Thermal correlation of the spin-½ XY ferromagnet in a field on the prismatic pentagonal lattice with two types of bond at T = 10

The infinite prismatic pentagonal lattice has sites A, B and C in each cell (x,y). With a bare letter meaning cell 0, the bonds of type 1 are the translates of A–C(0,−1), B–C and C–C(1,0); those of type 2 are the translates of A–B and A–B(−1,0). Each site has Pauli matrices X, Y, Z, and H is the sum of −XᵢXⱼ − YᵢYⱼ over bonds of type 1, −(1/2) XᵢXⱼ − (1/2) YᵢYⱼ over bonds of type 2 and −Zᵢ over sites. Bound ⟨X₁X₂⟩, where spin 1 is on A and spin 2 is on C(0,−1), in any equilibrium state at temperature T = 10 that has all of H's symmetries.

Bounds are rounded outwards (lower ones down, upper ones up), unless marked "about". Gaps come from the printed numbers.

In equilibrium no local operator a can lower the free energy, which gives the energy–entropy balance ⟨a†[H,a]⟩/T ≥ ⟨a†a⟩ ln(⟨a†a⟩/⟨aa†⟩). The right side is convex, and so at least its tangent (1 + t)⟨a†a⟩ − c⟨aa†⟩ whenever c ≥ eᵗ.

Number the nearby sites 3 = B, 4 = B(−1,0), 5 = B(0,−1), 6 = C(1,−1), 7 = C(−1,−1). Then [H, X₁] = 2iZ₁Y₂ + iZ₁Y₃ + iZ₁Y₄ − 2iY₁ and [H, Z₁] = 2iY₁X₂ − 2iX₁Y₂ + iY₁X₃ − iX₁Y₃ + iY₁X₄ − iX₁Y₄, and so on. Symmetry, with complex conjugation, reduces the averages needed below to m₁ = ⟨X₁X₂⟩, m₂ = ⟨Z₁Z₂⟩, m₃ = ⟨X₂X₆⟩, m₄ = ⟨X₁X₅⟩, m₅ = ⟨X₁X₆⟩, m₆ = ⟨X₁X₃⟩, m₇ = ⟨X₂X₃⟩, m₈ = ⟨Z₂⟩ and m₉ = ⟨Z₁⟩. Each inequality is scaled to whole numbers.

For a lower bound:
a = Z₂ − iX₁Y₂ + iY₁X₂ − Z₁ has ⟨a†a⟩ = 4 − 8m₁ − 4m₂, ⟨aa†⟩ = 4 + 8m₁ − 4m₂ and ⟨a†[H,a]⟩ = −16 + 40m₁ + 16m₂ + 16m₃ − 8m₄ − 16m₅ + 8m₆ − 8m₇, and with t = 1/2, c = 5/3 gives −7 + 220m₁ + 7m₂ + 12m₃ − 6m₄ − 12m₅ + 6m₆ − 6m₇ ≥ 0.
a = X₂ + X₁ − iY₁Z₂ − iZ₁Y₂ has ⟨a†a⟩ = 4 + 4m₂, ⟨aa†⟩ = 4 + 8m₁ − 4m₂ and ⟨a†[H,a]⟩ = −8 + 8m₁ − 8m₂ + 16m₃ + 8m₆ + 8m₈ + 8m₉, and with t = 1/2, c = 5/3 gives −1 + 106m₁ − 101m₂ + 12m₃ + 6m₆ + 6m₈ + 6m₉ ≥ 0.
The positive operator (1 − X₂X₆)(1 + X₁X₆) gives 1 − m₁ − m₃ + m₅ ≥ 0.
The positive operator (1 + X₂X₃)(1 − X₁X₃) gives 1 − m₁ − m₆ + m₇ ≥ 0.
Added with weights 12, 1, 138, 69, these make 122 + 2539m₁ − 17m₂ + 18m₃ − 72m₄ − 6m₅ + 9m₆ − 3m₇ + 6m₈ + 6m₉ ≥ 0. As no m exceeds 1 in size, m₁ ≥ −259/2539, about −0.102.

For an upper bound:
a = Z₂ + iX₁Y₂ − iY₁X₂ − Z₁ has ⟨a†a⟩ = 4 + 8m₁ − 4m₂, ⟨aa†⟩ = 4 − 8m₁ − 4m₂ and ⟨a†[H,a]⟩ = 16 + 40m₁ − 16m₂ + 16m₃ + 8m₄ + 16m₅ + 8m₆ + 8m₇, and with t = 1, c = 11/4 gives 23 − 170m₁ − 23m₂ + 8m₃ + 4m₄ + 8m₅ + 4m₆ + 4m₇ ≥ 0.
a = X₂ + X₁ + iY₁Z₂ + iZ₁Y₂ has ⟨a†a⟩ = 4 + 8m₁ − 4m₂, ⟨aa†⟩ = 4 + 4m₂ and ⟨a†[H,a]⟩ = 8 + 24m₁ − 8m₂ + 16m₃ + 8m₄ + 16m₅ + 8m₆ + 8m₇, and with t = 1, c = 11/4 gives 19 − 68m₁ + 91m₂ + 8m₃ + 4m₄ + 8m₅ + 4m₆ + 4m₇ ≥ 0.
The positive operator (1 − X₂X₆)(1 − X₁X₆) gives 1 + m₁ − m₃ − m₅ ≥ 0.
The positive operator (1 − X₂X₃)(1 − X₁X₃) gives 1 + m₁ − m₆ − m₇ ≥ 0.
Added with weights 4, 1, 36, 18, these make 165 − 694m₁ − m₂ + 4m₃ + 20m₄ + 4m₅ + 2m₆ + 2m₇ ≥ 0. As no m exceeds 1 in size, m₁ ≤ 99/347, about 0.285.

Imposing this for every a on k connected sites, at 12 equally spaced t up to ±0.6875, with stationarity and positive density matrices on k + 1 sites, is a semidefinite program. Gaps are relative to the last interval's midpoint, 0.0980.
k | shapes of k sites | unknown averages | m₁ ≥ | m₁ ≤ | gap | time
1 | 2 | 8 | −0.901 | 1.000 | 1940% | 0.1 s
2 | 3 | 35 | 0.054 | 0.145 | 93% | 0.3 s
3 | 5 | 233 | 0.078 | 0.118 | 41% | 6 s

At k = 3, the range is [−0.708, 0.708] without the balance inequalities, [0.076, 0.179] with only the negative t, [0.067, 0.119] with only the positive t, and [0.077, 0.120] with four t up to ±0.5625. Leaving out stationarity changes neither end by as much as 0.001. At other temperatures, with the t spaced to suit, it is [0.023, 0.027] at T = 40, [0.045, 0.055] at T = 20, [0.108, 0.271] at T = 5 and [0.099, 0.515] at T = 5/2.